Choosing moments to bound the energy of a seven-site cluster with 11 bonds in the Hubbard model

The seven sites have one orbital each, and the 11 bonds are 1–2–…–7, 2–5, 2–7, 3–6, 4–6 and 4–7. The Hamiltonian is H = −t Σ hᵢⱼ + U Σ nᵢ↑nᵢ↓, where hᵢⱼ = Σσ (c†ᵢσ cⱼσ + h.c.) hops along a bond. Here t = −1 and U = 8, so energies are in units of |t|.

E₀ is the lowest energy of this finite lattice model with five electrons. Which of 11 families of constraints raise a lower bound on it most?

Bounds are rounded outwards (lower ones down, upper ones up). Unless stated otherwise, gaps and percentages come from the printed numbers.

The one-electron levels are −2.804, −1, −0.624, 0 (twice), 1 and 3.428, so five free electrons leave an open shell, with one in the orbital at −0.624, at a total of −8.23. With the interaction, the best determinant found gives E₀ ≤ −4.7597, and a Lanczos vector of spin 3/2 over 735 determinants gives E₀ ≤ −5.3468. Their difference, 0.5871, serves as the correlation energy.

A ground state chosen with total Sᶻ = ½ makes the matrix ⟨A†B⟩ positive semidefinite for A, B in any list of operators, and has ⟨A†(Σnᵢ − 5)⟩ = ⟨A†(Sᶻ − ½)⟩ = 0, so the least ⟨H⟩ under these conditions is a lower bound. The first list has 1, cᵢσ, nᵢ, nᵢ↑nᵢ↓, cᵢ↑cᵢ↓, the spins Sᵢ and their adjoints. Operators that lead to an impossible sector are set to annihilate the state. Averaging over the 12 permutations of the sites that preserve H leaves 110 unknown moments, and the bound is −7.9965. No state has the optimal moments found. They make site 4 empty, single and double with probabilities p₀ = 0.000, p₁ = 1.000 and p₂ = 0.000, for which Cauchy–Schwarz limits √(⟨h₃₄⟩² + ⟨h₄₅⟩² + ⟨h₄₆⟩² + ⟨h₄₇⟩²) to √(8p₁)(√p₀ + √p₂) = 0.00, yet they have √(0.635² + 0.635² + 0.859² + 0.635²) = 1.40.

At site 3 the equations of motion are
  [c₃↑, H] = c₂↑ + c₄↑ + c₆↑ + 8n₃↓c₃↑,
  [n₃↓c₃↑, H] = 8n₃↓c₃↑ + (n₃↓c₂↑ − S⁻₃c₂↓ + c†₂↓c₃↑c₃↓) + (n₃↓c₄↑ − S⁻₃c₄↓ + c†₄↓c₃↑c₃↓) + (n₃↓c₆↑ − S⁻₃c₆↓ + c†₆↓c₃↑c₃↓).
They suggest some of these 11 candidates, each taken together with adjoints, spin-rotated images and i ↔ j:
- Hubbard operators: nᵢ↓cᵢ↑ on the 7 sites
- hops: Σσ c†ᵢσ cⱼσ on the 11 bonds
- singlet pairs: cᵢ↑cⱼ↓ − cᵢ↓cⱼ↑ on the 11 bonds
- spin-dressed electrons: Sᶻᵢcⱼ↑ + S⁻ᵢcⱼ↓ on the 11 bonds
- charge-dressed electrons: nᵢcⱼ↑ on the 11 bonds
- exchange operators: Sᵢ·Sⱼ on the 11 bonds
- distant charge dressings: nᵢcₖ↑ on the 8 pairs i, k two bonds apart
- distant hops: c†ᵢσ cₖσ′ on the 8 pairs i, k two bonds apart
- two-site density matrices: ρ ⪰ 0 on the 11 bonds
- three-site density matrices: ρ ⪰ 0 on the 21 connected triples
- stationarity conditions: ⟨[H, A†B]⟩ = 0, true of any eigenstate, for A and B of the form cᵢ↑ or nᵢ↓cᵢ↑

Each round tries every candidate left. The table gives the share of the remaining gap that it closes, and the best is kept. A row ends when its family is kept. We stop after six rounds. Figures for sets whose bounds aren't printed use unrounded values.

candidate | round 1 | round 2 | round 3 | round 4 | round 5 | round 6
Hubbard operators | 63%
hops | 17% | 0% | 3% | 3% | 3% | 0.2%
singlet pairs | 20% | 0% | 0% | 0.1% | 1% | 0.3%
spin-dressed electrons | 0% | 64%
charge-dressed electrons | 19% | 34% | 29%
exchange operators | 0% | 0% | 0% | 0% | 0.1% | 0%
distant charge dressings | 0.5% | 5% | 6% | 12% | 12%
distant hops | 2% | 3% | 3% | 1% | 0.2% | 0.3%
two-site density matrices | 31% | 36% | 3% | 2% | 0% | 0%
three-site density matrices | 47% | 58% | 29% | 12%
stationarity conditions | 0% | 8% | 3% | 3% | 5% | 4%

round | added | moments | largest block | seconds for the kept set | E₀ ≥ | gap/correlation energy
1 | Hubbard operators | 154 | 14 | 0.04 | −6.3352 | 168%
2 | spin-dressed electrons | 310 | 21 | 0.2 | −5.7029 | 61%
3 | charge-dressed electrons | 514 | 32 | 0.4 | −5.5985 | 43%
4 | three-site density matrices | 935 | 32 | 1.1 | −5.5677 | 38%
5 | distant charge dressings | 1090 | 38 | 1.8 | −5.5422 | 33%
6 | stationarity conditions | 1106 | 38 | 2.8 | −5.5341 | 32%

The spin-dressed electrons work together with the Hubbard operators: they raise the bound by under 0.001 in round 1, but by 0.6323 in round 2. Once the spin-dressed electrons are in, the gain from three-site density matrices falls from 0.572 to 0.104. Leaving one family out of the final set multiplies its gap by 3.8 (Hubbard operators), 1.63 (spin-dressed electrons), 1.22 (charge-dressed electrons), 1.16 (three-site density matrices), 1.12 (distant charge dressings) and 1.04 (stationarity conditions).

Here are some uncertified moments of the optima found, beside the symmetry-averaged trial state's. Spin correlations are left out where the energy needn't fix them yet.

moment | round 1 | round 2 | round 6 | trial state
⟨n₁⟩ | 0.762 | 0.809 | 0.798 | 0.806
⟨n₂⟩ | 0.647 | 0.595 | 0.592 | 0.567
⟨n₃⟩ | 0.660 | 0.703 | 0.712 | 0.727
⟨n₄⟩ | 0.805 | 0.743 | 0.737 | 0.722
⟨n₁↑n₁↓⟩ | 0.003 | 0.004 | 0.004 | 0.003
⟨n₂↑n₂↓⟩ | 0.014 | 0.018 | 0.021 | 0.020
⟨n₃↑n₃↓⟩ | 0.009 | 0.011 | 0.010 | 0.010
⟨n₄↑n₄↓⟩ | 0.006 | 0.011 | 0.011 | 0.011
⟨h₁₂⟩ | −1.061 | −0.779 | −0.782 | −0.751
⟨h₂₃⟩ | −0.587 | −0.647 | −0.631 | −0.604
⟨h₃₄⟩ | −0.557 | −0.508 | −0.492 | −0.472
⟨h₄₆⟩ | −0.619 | −0.533 | −0.526 | −0.556
⟨S₁·S₂⟩ | – | −0.090 | −0.104 | −0.076
⟨S₂·S₃⟩ | – | −0.109 | −0.069 | −0.057
⟨S₃·S₄⟩ | – | −0.034 | −0.026 | 0.012
⟨S₄·S₆⟩ | – | 0.103 | 0.105 | 0.102

The mean occupations per one-electron orbital, each rounded on its own, are:

level | round 1 | round 2 | round 6 | trial state
−2.804 | 1.790 | 1.744 | 1.696 | 1.641
−1.000 | 1.115 | 1.010 | 1.000 | 1.000
−0.624 | 1.116 | 0.984 | 0.967 | 0.940
0.000 | 0.471 | 0.546 | 0.591 | 0.627
1.000 | 0.035 | 0.153 | 0.132 | 0.135
3.428 | 0.003 | 0.017 | 0.022 | 0.030

With the multipliers checked in interval arithmetic, the families kept give −5.5341 ≤ E₀ ≤ −5.3468. For other values of U, here is the bracket with the first list and Hubbard operators, and the share of it that one more family closes.

U | −8 | −2 | 1 | 2 | 4 | 16
E₀ ≤ | −20.415 | −10.642 | −7.246 | −6.417 | −5.837 | −5.015
E₀ ≥ | −21.562 | −10.836 | −7.356 | −6.998 | −6.677 | −6.077
hops | 2% | 0.4% | 2% | 0% | 0% | 0%
singlet pairs | 0% | 0% | 3% | 0.4% | 0% | 0.1%
spin-dressed electrons | 14% | 45% | 84% | 64% | 62% | 67%
charge-dressed electrons | 35% | 50% | 58% | 24% | 29% | 40%
exchange operators | 0% | 0% | 0% | 0% | 0% | 0%
distant charge dressings | 16% | 17% | 11% | 7% | 7% | 4%
distant hops | 2% | 0.2% | 0% | 1% | 2% | 3%
two-site density matrices | 24% | 37% | 30% | 25% | 30% | 42%
three-site density matrices | 53% | 65% | 71% | 47% | 55% | 58%
stationarity conditions | 9% | 9% | 6% | 3% | 5% | 10%